Cutting a 16-site piece of the square lattice into fragments: lower bounds in the extended Hubbard model

The sites, with one orbital each, lie on a square grid:

 1   2   3
 4   5   6   7   8   9
10          11  12  13
14          15  16

The 20 nearest-neighbour bonds are 1–2–3, 4–5–6–7–8–9, 11–12–13, 15–16, 1–4, 2–5, 3–6, 4–10, 7–11, 8–12, 9–13, 10–14, 11–15 and 12–16. The Hamiltonian is H = −t Σ hᵢⱼ + U Σ nᵢ↑nᵢ↓ + V Σ (nᵢ − 1)(nⱼ − 1), where hᵢⱼ = Σσ (c†ᵢσ cⱼσ + h.c.) hops along a bond. Here t = 1, U = 6 and V = 2 on the bonds, so energies are in units of t.

We bound E₀, the lowest energy of this finite lattice model with 15 electrons, using interacting pieces of at most six sites.

Bounds are rounded outwards (lower ones down, upper ones up, after a tiny safety margin that can shift even round values). Gaps and percentages come from the printed numbers.

From above, the best determinant found gives −9.562 and a matrix-product state of bond dimension 200 gives E₀ ≤ −11.336, with a hopping energy of −16.4. For a lower bound, put xᵢ = nᵢ − 1 and qᵢ = xᵢ²/2. Since Σxᵢ = −1, the on-site terms equal 6Σqᵢ − 3, and any multiple μ(Σxᵢ + 1) can be subtracted. If H is cut into pieces, E₀ is at least the sum of their lowest eigenvalues, each taken over all electron numbers N and spins S (Anderson's bound).

Start with the bonds. Each term is shared equally among those of the 20 pieces that contain it. Here μ = −3.6, which leaves a constant of 0.6. Like pieces share a row.

piece | how many | N, S | energy ≥
−h₁₂ + 3q₁ + 2q₂ + 1.8x₁ + 1.2x₂ + 2x₁x₂ | 7 | 2, 0 | −1.835
−h₂₅ + 2(q₂ + q₅) + 1.2(x₂ + x₅) + 2x₂x₅ | 6 | 2, 0 | −2.001
−h₈,₁₂ + 2q₈ + 1.5q₁₂ + 1.2x₈ + 0.9x₁₂ + 2x₈x₁₂ | 2 | 2, 0 | −2.155
−h₉,₁₃ + 3(q₉ + q₁₃) + 1.8(x₉ + x₁₃) + 2x₉x₁₃ | 2 | 2, 0 | −1.562
−h₁₀,₁₄ + 3q₁₀ + 6q₁₄ + 1.8x₁₀ + 3.6x₁₄ + 2x₁₀x₁₄ | 1 | 1, 1/2 | −1.462
−h₁₂,₁₃ + 1.5q₁₂ + 3q₁₃ + 0.9x₁₂ + 1.8x₁₃ + 2x₁₂x₁₃ | 2 | 2, 0 | −2.052

So E₀ ≥ 0.6 − 7×1.835 − 6×2.001 − 2×2.155 − 2×1.562 − 1.462 − 2×2.052 = −37.251. The pieces' ground states disagree: ⟨q₁₃⟩ is 0.189 in {9, 13} but 0.274 in {12, 13} (the symmetry-averaged trial state has 0.092). Moving a little of a term to the piece where it contributes the higher energy raises the sum.

The next table tunes the shares, then adds a free-electron piece that spans the whole graph (its minimum is −Σ|one-electron levels|), and then lets overlapping pieces trade terms Sᵢ·Sⱼ, xᵢxⱼ and longer hops that cancel in the sum. Each entry has its own tuned μ. A piece that lies inside a larger one is dropped. A linking piece is a bond that those rings miss, with its neighbours if that makes at most six.

pieces | how many | sites in each | equal | tuned | free piece | trades | gap/hopping energy | seconds
bonds | 20 | 2 | −37.20 | −36.15 | −20.12 | −20.12 | 54% | 2.0
stars (a site and its neighbours) | 15 | 3–5 | −19.73 | −16.28 | −15.99 | −15.58 | 26% | 5.3
connected triples | 34 | 3 | −23.69 | −20.78 | −17.83 | −17.38 | 37% | 6.8
squares with linking pieces | 7 | 4–6 | −17.03 | −14.73 | −14.72 | −14.57 | 20% | 7.0
connected sets of four | 54 | 4 | −22.84 | −14.72 | −14.72 | −14.33 | 18% | 45
fused squares (joined in pairs where they share a bond) with linking pieces | 5 | 5–6 | −15.43 | −13.30 | −13.30 | −13.18 | 11% | 9.0

For the fused squares with linking pieces, the three steps remove 52%, 0% and 3% of the equal shares' gap. The connected sets of four end above the squares with linking pieces, although the latter have up to six sites.

Here is a whole certificate on the fused squares with linking pieces, with the shares from the column “tuned” rounded. Here μ = −1.6, which leaves a constant of −1.4. Copies are images under the symmetry (8↔11, 9↔15, 13↔16). A piece's slack is its mean in the symmetry-averaged trial state less its bound.

piece | copies | N, S | energy ≥ | slack
−(h₁₂ + h₂₃ + h₂₅) − 0.7(h₁₄ + h₃₆ + h₄₅) − 0.6h₅₆ + 5.3q₁ + 6q₂ + 5.2q₃ + 1.7q₄ + 4.7q₅ + 1.6q₆ + 1.4(x₁ + x₃) + 1.6x₂ + 0.8x₄ + 1.2x₅ + 0.7x₆ + 2(x₁x₂ + x₂x₃ + x₂x₅) + 0.8x₁x₄ + x₃x₆ + x₄x₅ + 1.2x₅x₆ | 1 | 6, 0 | −3.211 | 0.319
−0.3(h₁₄ + h₄₅) − (h₄,₁₀ + h₁₀,₁₄) + 0.7q₁ + 4.3q₄ + 0.6q₅ + 6(q₁₀ + q₁₄) + 0.2(x₁ + x₅) + 0.8x₄ + 1.6(x₁₀ + x₁₄) + 1.2x₁x₄ + x₄x₅ + 2(x₄x₁₀ + x₁₀x₁₄) | 1 | 5, 1/2 | −1.680 | 0.232
−0.3h₃₆ − 0.4h₅₆ − h₆₇ − 0.5(h₇₈ + h₇,₁₁) + 0.8(q₃ + q₈ + q₁₁) + 0.7q₅ + 4.4q₆ + 4.6q₇ + 0.2(x₃ + x₅) + 0.9x₆ + x₇ + 0.3(x₈ + x₁₁) + x₃x₆ + x₇x₈ + x₇x₁₁ + 0.8x₅x₆ + 2x₆x₇ | 1 | 5, 1/2 | −1.873 | 0.591
−0.4h₇₈ − 0.1(h₇,₁₁ + h₁₁,₁₂) − (h₈₉ + h₉,₁₃ + h₁₂,₁₃) − 0.9h₈,₁₂ + 0.7q₇ + 4.4q₈ + 6(q₉ + q₁₃) + 0.8q₁₁ + 3q₁₂ + 0.3x₇ + 1.1x₈ + 1.6(x₉ + x₁₃) + 0.2x₁₁ + 0.8x₁₂ + 0.6x₇x₈ + 0.4x₇x₁₁ + 2(x₈x₉ + x₉x₁₃ + x₁₂x₁₃) + 1.3x₈x₁₂ + 0.7x₁₁x₁₂ | 2 | 5, 1/2 | −2.610 | 0.453

So E₀ ≥ −1.4 − 3.211 − 1.680 − 1.873 − 2×2.610 = −13.384. The slacks of all copies add up to 2.048, which is this certificate's gap, and 44% of that lies in the piece on {7, 8, 9, 11, 12, 13} and its image. The best entry in the table of all the cuts gives −13.18 ≤ E₀ ≤ −11.336.